The monomer–dimer gas on the stacked honeycomb lattice with two types of bond

The infinite stacked honeycomb lattice has sites A and B in each cell (r₁,r₂,r₃). With a bare letter meaning cell 0, the bonds of type 1 are the translates of A–A(0,0,1), A–B, A–B(−1,0,0) and B–B(0,0,1); those of type 2 are the translates of A–B(0,−1,0). Dimers cover bonds, no two sharing a site, with activity 2z on type 1 and z on type 2, where z = 1/4. Bound the pressure p = lim (ln Z)/N per site.

Bounds are rounded outwards (lower ones down, upper ones up). Gaps and percentages come from the printed numbers.

By Heilmann–Lieb the matching polynomial's roots are real, with squares x ≤ 4×8 = 32, as a path continues along bonds of total weight at most 8. So p is the mean of g(x) = ½ ln(1 + (1/4)x), whose derivatives alternate in sign. By Godsil, ⟨xᵏ⟩ counts closed walks of length 2k on the tree of self-avoiding paths, each outward step weighted by its activity over z.

From any site, the paths of 1, 2, … steps weigh 9, 64, 456, 3104, 21384, and the closed walks of 2, 4, … steps 9, 9² + 4×2×7 + 8 = 145, 9³ + 2×9×64 + 4×2×7² + 8² + 456 = 2793, then 58737 and 1301689.
With three rings of 4 bonds per cell, of total weight 36, the mean first departs from that on the tree of all non-reversing paths at k = 4: 58881 − 8×36/2 = 58737.

For k = 0, 1, …, the moments mₖ = ⟨xᵏ⟩ begin 1, 9, 145, 2793, 58737, 1301689, 29871265, 702801017. The means of (32 − x)xᵏ begin 23, 143, 1847, 30639, 577895, 11782783.

A Gauss, Radau or Lobatto rule replaces the spectrum by a few weighted nodes with the same moments up to order K, fixing none, one or both ends of x's range as nodes. The others are the roots of a polynomial that is orthogonal under the weight which vanishes at those ends. The rule integrates a Hermite interpolant of g, whose remainder has one sign, so rules with a node at 0 give lower bounds and the others upper bounds.
K = 1: Lobatto gives (23/32) g(0) + (9/32) g(32), so p ≥ 0.308.
   Gauss gives g(9), so p ≤ 0.590.
K = 2: Radau gives (64/145) g(0) + (81/145) g(145/9), so p ≥ 0.451.
   Radau gives (529/593) g(143/23) + (64/593) g(32) ≈ 0.418 + 0.119, so p ≤ 0.537.
K = 3: Lobatto gives 0.37277 g(0) + 0.580147 g(1847/143) + (257/5458) g(32) ≈ 0 + 0.418 + 0.052, so p ≥ 0.470.
   Gauss, from the roots of 4x² − 93x + 257, gives 0.6559 g((93 − √4537)/8) + 0.3441 g((93 + √4537)/8) ≈ 0.193 + 0.309, so p ≤ 0.502.
K = 4: Radau, from the roots of 257x² − 7728x + 44751, gives 0.27852 g(0) + 0.48893 g(7.829) + 0.23255 g(22.24) ≈ 0 + 0.2651 + 0.2187, so p ≥ 0.483.
   Radau, from the roots of 1377x² − 27536x + 60623, gives 0.5873 g(2.519) + 0.3916 g(17.48) + 0.02114 g(32) ≈ 0.1434 + 0.3291 + 0.0232, so p ≤ 0.496.
K = 5: Lobatto, from the roots of 60623x² − 1628047x + 8038984, gives 0.2490 g(0) + 0.46219 g(6.5215) + 0.2791 g(20.33) + 0.009719 g(32) ≈ 0 + 0.22350 + 0.25195 + 0.01068, so p ≥ 0.4861.
   Gauss, from the roots of 779x³ − 28876x² + 262392x − 350255, gives 0.46883 g(1.6066) + 0.36526 g(11.855) + 0.1659 g(23.61) ≈ 0.07915 + 0.25152 + 0.16025, so p ≤ 0.4910.
K = 6: Radau, from the roots of 70051x³ − 3075025x² + 37980072x − 114794578, gives 0.20210 g(0) + 0.392076 g(4.4842) + 0.281845 g(14.921) + 0.123977 g(24.492) ≈ 0 + 0.14740 + 0.21899 + 0.12170, so p ≥ 0.4880.
   Radau, from the roots of 4003537x³ − 135587723x² + 1092245336x − 1235866470, gives 0.4299 g(1.348) + 0.360151 g(10.3106) + 0.2055404 g(22.20824) + 0.004451 g(32) ≈ 0.06243 + 0.22954 + 0.19319 + 0.00489, so p ≤ 0.4901.

Gaps are relative to the last row's midpoint, p ≈ 0.489, and some odd K are skipped.
K | p ≥ | p ≤ | gap/p
6 | 0.4880 | 0.4901 | 0.43%
7 | 0.48846 | 0.48928 | 0.17%
8 | 0.48878 | 0.48914 | 0.074%
10 | 0.488908 | 0.488973 | 0.013%
12 | 0.488930 | 0.488943 | 0.0027%
These rules and 12 exact moments took 0.9 s. The Mayer series begins 9/8 − 145/64 + 931/128 − 58737/2048 ≈ −22.55, with growing terms. Over a range of z, K = 8 gives:
z | p ≥ | p ≤
1/16 | 0.198844 | 0.198846
1/8 | 0.322551 | 0.322577
1/4 | 0.48878 | 0.48914
1/2 | 0.6946 | 0.6971
1 | 0.9325 | 0.9425
5/2 | 1.280 | 1.316

The covered share of the sites is ρ = ⟨zx/(1 + zx)⟩. Its derivatives in x alternate too, and the rules without the top node are Padé approximants. These are the first few.
ρ ≤ 9z/(1 + 9z) ≤ 0.6924
ρ ≥ 81z/(9 + 145z) ≥ 0.4475
ρ ≤ (36z + 257z²)/(4 + 93z + 257z²) ≤ 0.5787
ρ ≥ (2313z + 32287z²)/(257 + 7728z + 44751z²) ≥ 0.5207
ρ ≤ (7011z + 146929z² + 350255z³)/(779 + 28876z + 262392z² + 350255z³) ≤ 0.5494
K = 12 gives 0.54039 ≤ ρ ≤ 0.54052. The Bethe approximation, which ignores rings, gives p ≈ 0.48852, and that lies 0.084% of p below the lower bound.